Ground-state bootstrap of a circuit of five Josephson junctions on three islands

Superconducting islands 1, 2 and 3 and the ground, 0, are joined by the junctions 1–0 (two pairs at a time), 1–2 (flux phase π/2), 1–3 (two pairs at a time, flux phase π), 2–0 (area 2) and 3–0. A junction of the default area, 1, has capacitance C and Josephson energy 6, in units of e²/2C. A further capacitance 2C joins 2–0. H = 4nᵀc⁻¹n + V, where c is the capacitance matrix in units of C, nⱼ = −i ∂/∂φⱼ counts Cooper pairs, with no cut-off, and
  V = −12 cos φ₂ − 6 cos φ₃ − 6 cos 2φ₁ + 6 sin(φ₁ − φ₂) + 6 cos(2φ₁ − 2φ₃).
Bound the ground energy E₀ on both sides.

Bounds, including derived ones, are rounded outwards (lower ones down, upper ones up). Gaps and growth factors come from the printed numbers.

Here c = [3, −1, −1; −1, 5, 0; −1, 0, 2], so the charging energy is (40n₁² + 16n₁n₂ + 40n₁n₃ + 20n₂² + 8n₂n₃ + 56n₃²)/23. The ground state is invariant under (φ₁, φ₂, φ₃) → (−φ₁ + π, −φ₂, −φ₃). For an angle θ, write i[H, θ] = 2κm with [θ, m] = i, and V′ = i[m, V]. The stationarity of m sin tθ is the recursion 2κt⟨m cos tθ m⟩ = ⟨V′ sin tθ⟩ − ½κt³⟨cos tθ⟩. For instance, at t = 1:
  θ = 2φ₁: κ = 160/23, m = 0.5n₁ + 0.1n₂ + 0.25n₃, V′ = 1.2 sin φ₂ + 1.5 sin φ₃ + 6 sin 2φ₁ + 2.4 cos(φ₁ − φ₂) − 3 sin(2φ₁ − 2φ₃)
    ⟨m cos θ m⟩ = (1380 − 1600⟨cos 2φ₁⟩ + 552⟨sin(φ₁ + φ₂)⟩ − 690⟨cos 2φ₃⟩ − 276⟨cos(2φ₁ + φ₂)⟩ − 345⟨cos(2φ₁ + φ₃)⟩ + 345⟨cos(2φ₁ − φ₃)⟩ + 276⟨cos(2φ₁ − φ₂)⟩ − 1380⟨cos 4φ₁⟩ + 552⟨sin(3φ₁ − φ₂)⟩ + 690⟨cos(4φ₁ − 2φ₃)⟩)/6400
  θ = 2φ₁ − 2φ₃: κ = 224/23, m = (5n₁ + n₂ − 9n₃)/28, V′ = (6 sin φ₂ − 27 sin φ₃ + 30 sin 2φ₁ + 12 cos(φ₁ − φ₂) − 84 sin(2φ₁ − 2φ₃))/14
    ⟨m cos θ m⟩ = (−1932 + 690⟨cos 2φ₃⟩ + 621⟨cos(2φ₁ − φ₃)⟩ − 3136⟨cos(2φ₁ − 2φ₃)⟩ + 276⟨sin(φ₁ + φ₂ − 2φ₃)⟩ − 138⟨cos(2φ₁ + φ₂ − 2φ₃)⟩ − 621⟨cos(2φ₁ − 3φ₃)⟩ + 138⟨cos(2φ₁ − φ₂ − 2φ₃)⟩ − 690⟨cos(4φ₁ − 2φ₃)⟩ + 276⟨sin(3φ₁ − φ₂ − 2φ₃)⟩ + 1932⟨cos(4φ₁ − 4φ₃)⟩)/12544

For a real periodic F, H is the local energy ε = (H exp F)/exp F plus a positive form in the operators ∂ⱼ − ∂ⱼF. Take
  F = 2 cos φ₂ + 0.5 cos φ₃ + 0.5 cos 2φ₁ − 0.6 sin(φ₁ − φ₂) − 0.4 cos(2φ₁ − 2φ₃)
  ∂₁F = −sin 2φ₁ − 0.6 cos(φ₁ − φ₂) + 0.8 sin(2φ₁ − 2φ₃)
  ∂₂F = −2 sin φ₂ + 0.6 cos(φ₁ − φ₂)
  ∂₃F = −0.5 sin φ₃ − 0.8 sin(2φ₁ − 2φ₃)
  ε = (−2321 + 360 sin φ₁ − 5900 cos φ₂ − 2750 cos φ₃ − 1450 cos 2φ₁ − 480 sin(φ₁ + φ₂) + 2790 sin(φ₁ − φ₂) + 1000 cos 2φ₂ + 100 cos(φ₂ + φ₃) − 100 cos(φ₂ − φ₃) + 575 cos 2φ₃ + 400 cos(2φ₁ + φ₂) + 250 cos(2φ₁ + φ₃) + 110 cos(2φ₁ − φ₃) − 400 cos(2φ₁ − φ₂) − 120 sin(φ₁ − φ₂ + φ₃) + 120 sin(φ₁ − φ₂ − φ₃) − 360 sin(φ₁ − 2φ₂) + 500 cos 4φ₁ − 480 sin(3φ₁ − φ₂) + 1210 cos(2φ₁ − 2φ₃) − 198 cos(2φ₁ − 2φ₂) + 192 sin(φ₁ + φ₂ − 2φ₃) − 160 cos(2φ₁ + φ₂ − 2φ₃) − 360 cos(2φ₁ − 3φ₃) + 160 cos(2φ₁ − φ₂ − 2φ₃) − 400 cos(4φ₁ − 2φ₃) + 192 sin(3φ₁ − φ₂ − 2φ₃) + 448 cos(4φ₁ − 4φ₃))/575
A sum of squares proves ε ≥ −21, so E₀ ≥ −21.

At level L, an operator O combines products of up to L of V's exponentials, and of up to L − 1 with one nⱼ. Every state has ⟨O†O⟩ ≥ 0, and the ground state is stationary and has ⟨O†[H, O]⟩ ≥ 0 too. The least and greatest ⟨H⟩ that they allow bound E₀, by exactly checked semidefinite duals. The gap is from the lower bound to the best trial energy, relative to the zero-point energy, E₀ − min V ≈ 10.1.

L | operators | lower, from ⟨O†O⟩ alone | lower | upper | gap | seconds
1 | 14 | −21.89 | −21.31 | none | 0.29 | 0.1
2 | 90 | −18.408 | −18.371 | −13.61 | 0.0027 | 42

Trial states give E₀ ≤ −16.61 (a product state) and E₀ ≤ −18.344 (all |nⱼ| ≤ 9). With constraints left out at level 2:

restriction | lower | distance from the best trial energy grows by
⟨O†[H, O]⟩ ≥ 0 only at level 1, stationarity kept | −18.397 | ×2.0
no product of two exponentials | −18.82 | ×18
no new operator uses φ₂ | −18.45 | ×3.9

The constraints bound other means too. The last two columns are uncertified.

mean of | certified at level 2, with ⟨H⟩ ≤ the trial energy | an optimum of ⟨O†O⟩ ≥ 0 at level 1 | product state
cos 2φ₁ | [0.105, 0.173] | 0.58 | 0.37
sin(φ₁ − φ₂) | [−0.689, −0.664] | −0.86 | −0.57
cos(2φ₁ − 2φ₃) | [−0.502, −0.445] | −0.45 | −0.16
cos φ₂ | [0.8775, 0.8828] | 0.92 | 0.87

O = −sin φ₂ − 0.2 sin φ₃ + 0.2 sin 2φ₁ − 0.9 cos(φ₁ − φ₂) has zero mean, ⟨O[H, O]⟩ ≤ 1.436 and ⟨O²⟩ ≥ 0.968, so E₁ − E₀ ≤ 1.484 (diagonalization gives 1.174). The harmonic approximation min V + ½Σω, with min V ≈ −28.469 and ω ≈ 4.96, 7.75, 11.41, gives −16.409, which is provably too high.